Choosing moments to bound the energy of a C₁₂H₁₂ hydrocarbon with one square in the Pariser–Parr–Pople model

The molecule is C₁₂H₁₂, with the SMILES C=CC(C=C)=CC=C1C=CC1=C. Its 12 carbons, numbered in that order, have one π orbital each, and the 12 bonds are 1–2–3–4–5, 6–7–…–12, 3–6 and 8–11. The Hamiltonian is H = −Σ tᵢⱼhᵢⱼ + U Σ nᵢ↑nᵢ↓ + Σ Vᵢⱼ(nᵢ − 1)(nⱼ − 1), where hᵢⱼ = Σσ (c†ᵢσ cⱼσ + h.c.) hops along a bond. The hopping tᵢⱼ is 2.2 eV on 2–3, 3–4, 6–7, 8–9, 8–11 and 10–11, and 2.6 eV on the other bonds, with U = 11.13 eV. The geometry is idealized as flat, with bonds of 1.4 Å, regular rings, radial bonds from the rings and 120° angles in the chains; 1–2–3–4, 6–3–4–5, 2–3–6–7, 3–6–7–8 and 6–7–8–11 are trans. The last sum has each pair of atoms once. At r Å apart, Vᵢⱼ is the Mataga–Nishimoto form U/(1 + Ur/14.4) rounded to 0.01 eV, which at the shortest distances gives 5.35 eV at 1.40 Å, 4.40 eV at 1.98 Å and 3.87 eV at 2.425 Å.

E₀ is the lowest energy of this finite lattice model with 12 π electrons. Which of 11 families of constraints raise a lower bound on it most cheaply?

Bounds are rounded outwards (lower ones down, upper ones up). Unless stated otherwise, gaps and percentages come from the printed numbers.

The Hückel levels are ±5.416, ±4.672, ±2.764, ±2.600, ±1.766 and ±0.962 eV, so 12 free electrons close a shell below a gap of 1.924 eV, at a total of −36.36 eV. With the interaction, the best determinant found, which breaks spin symmetry with |n↑ − n↓| up to 0.62, gives E₀ ≤ −19.1588 eV, and a Lanczos vector of spin 0 over 853,776 determinants gives E₀ ≤ −22.1795 eV. Their difference, 3.0207 eV, serves as the correlation energy.

A ground state makes the matrix ⟨A†B⟩ positive semidefinite for A, B in any list of operators, and has ⟨A†(Σnᵢ − 12)⟩ = 0, so the least ⟨H⟩ under these conditions is a lower bound. The first list has 1, cᵢσ, nᵢ, nᵢ↑nᵢ↓, cᵢ↑cᵢ↓, the spins Sᵢ and their adjoints. Averaging over spin rotations and particle–hole conjugation leaves 312 unknown moments, and the bound is −36.3594 eV, which up to rounding is no better than dropping the interaction. No state has the optimal moments found. They make atom 11 empty, single and double with probabilities p₀ = 0.000, p₁ = 1.000 and p₂ = 0.000, for which Cauchy–Schwarz limits √(⟨h₈,₁₁⟩² + ⟨h₁₀,₁₁⟩² + ⟨h₁₁,₁₂⟩²) to √(8p₁)(√p₀ + √p₂) = 0.00, yet they have √(0.587² + 0.661² + 1.792²) = 2.00.

At atom 3 the equations of motion are
  [c₃↑, H] = −2.2c₂↑ − 2.2c₄↑ − 2.6c₆↑ + 11.13n₃↓c₃↑ + φc₃↑,
  [n₃↓c₃↑, H] = 11.13n₃↓c₃↑ + φn₃↓c₃↑ − 2.2(n₃↓c₂↑ − S⁻₃c₂↓ + c†₂↓c₃↑c₃↓) − 2.2(n₃↓c₄↑ − S⁻₃c₄↓ + c†₄↓c₃↑c₃↓) − 2.6(n₃↓c₆↑ − S⁻₃c₆↓ + c†₆↓c₃↑c₃↓),
where φ = 5.35(n₂ − 1) + 5.35(n₄ − 1) + 5.35(n₆ − 1) + 3.87(n₁ − 1) + … is the potential of the other atoms.
They suggest some of these 11 candidates, each taken together with adjoints, spin-rotated images and i ↔ j:
- Hubbard operators: nᵢ↓cᵢ↑ on the 12 atoms
- bond hops: c†ᵢσ cⱼσ′ on the 12 bonds
- bond pairs: cᵢσ cⱼσ′ on the 12 bonds
- spin-dressed electrons: Sᶻᵢcⱼ↑ + S⁻ᵢcⱼ↓ on the 12 bonds
- charge-dressed electrons: nᵢcⱼ↑ on the 12 bonds
- pair-dressed holes: c†ⱼ↓cᵢ↑cᵢ↓ on the 12 bonds
- electron triples: cᵢ↑cᵢ↓cⱼ↑ on the 12 bonds
- spin twists: Sᵢ×Sⱼ on the 12 bonds
- distant charge dressings: nᵢcₖ↑ on the 13 pairs i, k two bonds apart
- two-site density matrices: ρ ⪰ 0 on the 12 bonds
- three-site density matrices: ρ ⪰ 0 on the 15 connected triples

Each round tries every candidate left. The table gives the share of the remaining gap that it closes, and in brackets the moments that it adds. Of those that close at least 2% and a third of the round's largest share, the best per added moment is kept. A row ends when its family is kept. We stop after six rounds. Figures for sets whose bounds aren't printed use unrounded values.

candidate | round 1 | round 2 | round 3 | round 4 | round 5 | round 6
Hubbard operators | 78% (96) | 64% (84)
bond hops | 84% (367) | 75% (367) | 51% (367)
bond pairs | 49% (132) | 17% (132) | 0% (132) | 3% (98) | 12% (98)
spin-dressed electrons | 0% (249) | 38% (237) | 34% (357) | 47% (342)
charge-dressed electrons | 60% (249) | 33% (237) | 43% (357) | 23% (342) | 33% (546) | 27% (546)
pair-dressed holes | 51% (222) | 20% (222) | 6% (342) | 16% (312) | 16% (546) | 12% (546)
electron triples | 0% (159) | 3% (147) | 0% (147) | 4% (132) | 4% (132) | 0.3% (132)
spin twists | 0% (66) | 9% (66) | 0% (66) | 8% (198) | 6% (168) | 4% (168)
distant charge dressings | 0% (280) | 5% (280) | 26% (410) | 10% (410) | 16% (666) | 13% (666)
two-site density matrices | 40% (12)
three-site density matrices | 72% (548) | 53% (536) | 36% (510) | 31% (435) | 29% (375) | 22% (375)

round | added | moments | largest block | seconds for the kept set | E₀ ≥ | gap/correlation energy
1 | two-site density matrices | 324 | 13 | 0.3 | −30.6706 | 281%
2 | Hubbard operators | 408 | 24 | 0.3 | −25.2084 | 100%
3 | bond hops | 775 | 25 | 0.7 | −23.6571 | 49%
4 | spin-dressed electrons | 1117 | 48 | 1.2 | −22.9670 | 26%
5 | bond pairs | 1215 | 48 | 1.9 | −22.8763 | 23%
6 | three-site density matrices | 1590 | 48 | 4.5 | −22.7247 | 18%

The spin-dressed electrons work together with the two-site density matrices: they raise the bound by under 0.001 eV in round 1, but by 3.237 eV in round 2. Once the Hubbard operators are in, the gain from bond hops falls from 6.361 eV to 1.5513 eV. Leaving one family out of the final set multiplies its gap by 1.00 (two-site density matrices), 1.25 (Hubbard operators), 2.4 (bond hops), 1.80 (spin-dressed electrons), 1.02 (bond pairs) and 1.28 (three-site density matrices).

Here are some uncertified moments of the optima found, beside the trial state's. Spin correlations are left out where the energy needn't fix them yet.

moment | round 1 | round 2 | round 6 | trial state
⟨n₁↑n₁↓⟩ | 0.097 | 0.120 | 0.127 | 0.129
⟨n₂↑n₂↓⟩ | 0.097 | 0.149 | 0.147 | 0.147
⟨n₃↑n₃↓⟩ | 0.049 | 0.156 | 0.157 | 0.161
⟨n₄↑n₄↓⟩ | 0.098 | 0.149 | 0.147 | 0.147
⟨n₅↑n₅↓⟩ | 0.098 | 0.122 | 0.126 | 0.128
⟨n₆↑n₆↓⟩ | 0.053 | 0.145 | 0.143 | 0.149
⟨n₇↑n₇↓⟩ | 0.056 | 0.147 | 0.147 | 0.149
⟨h₁₂⟩ | 1.582 | 1.607 | 1.609 | 1.652
⟨h₂₃⟩ | 1.091 | 0.811 | 0.713 | 0.635
⟨h₃₄⟩ | 1.089 | 0.804 | 0.709 | 0.629
⟨h₃₆⟩ | 1.182 | 1.320 | 1.385 | 1.460
⟨h₄₅⟩ | 1.585 | 1.613 | 1.608 | 1.652
⟨h₆₇⟩ | 1.231 | 1.000 | 0.862 | 0.726
⟨h₇₈⟩ | 1.261 | 1.364 | 1.414 | 1.496
⟨S₁·S₂⟩ | – | – | −0.477 | −0.496
⟨S₂·S₃⟩ | – | – | −0.119 | −0.082
⟨S₃·S₄⟩ | – | – | −0.118 | −0.082
⟨S₃·S₆⟩ | – | – | −0.375 | −0.388
⟨S₄·S₅⟩ | – | – | −0.478 | −0.497
⟨S₆·S₇⟩ | – | – | −0.176 | −0.113

With the multipliers checked in interval arithmetic, the families kept give −22.7247 ≤ E₀ ≤ −22.1795 eV.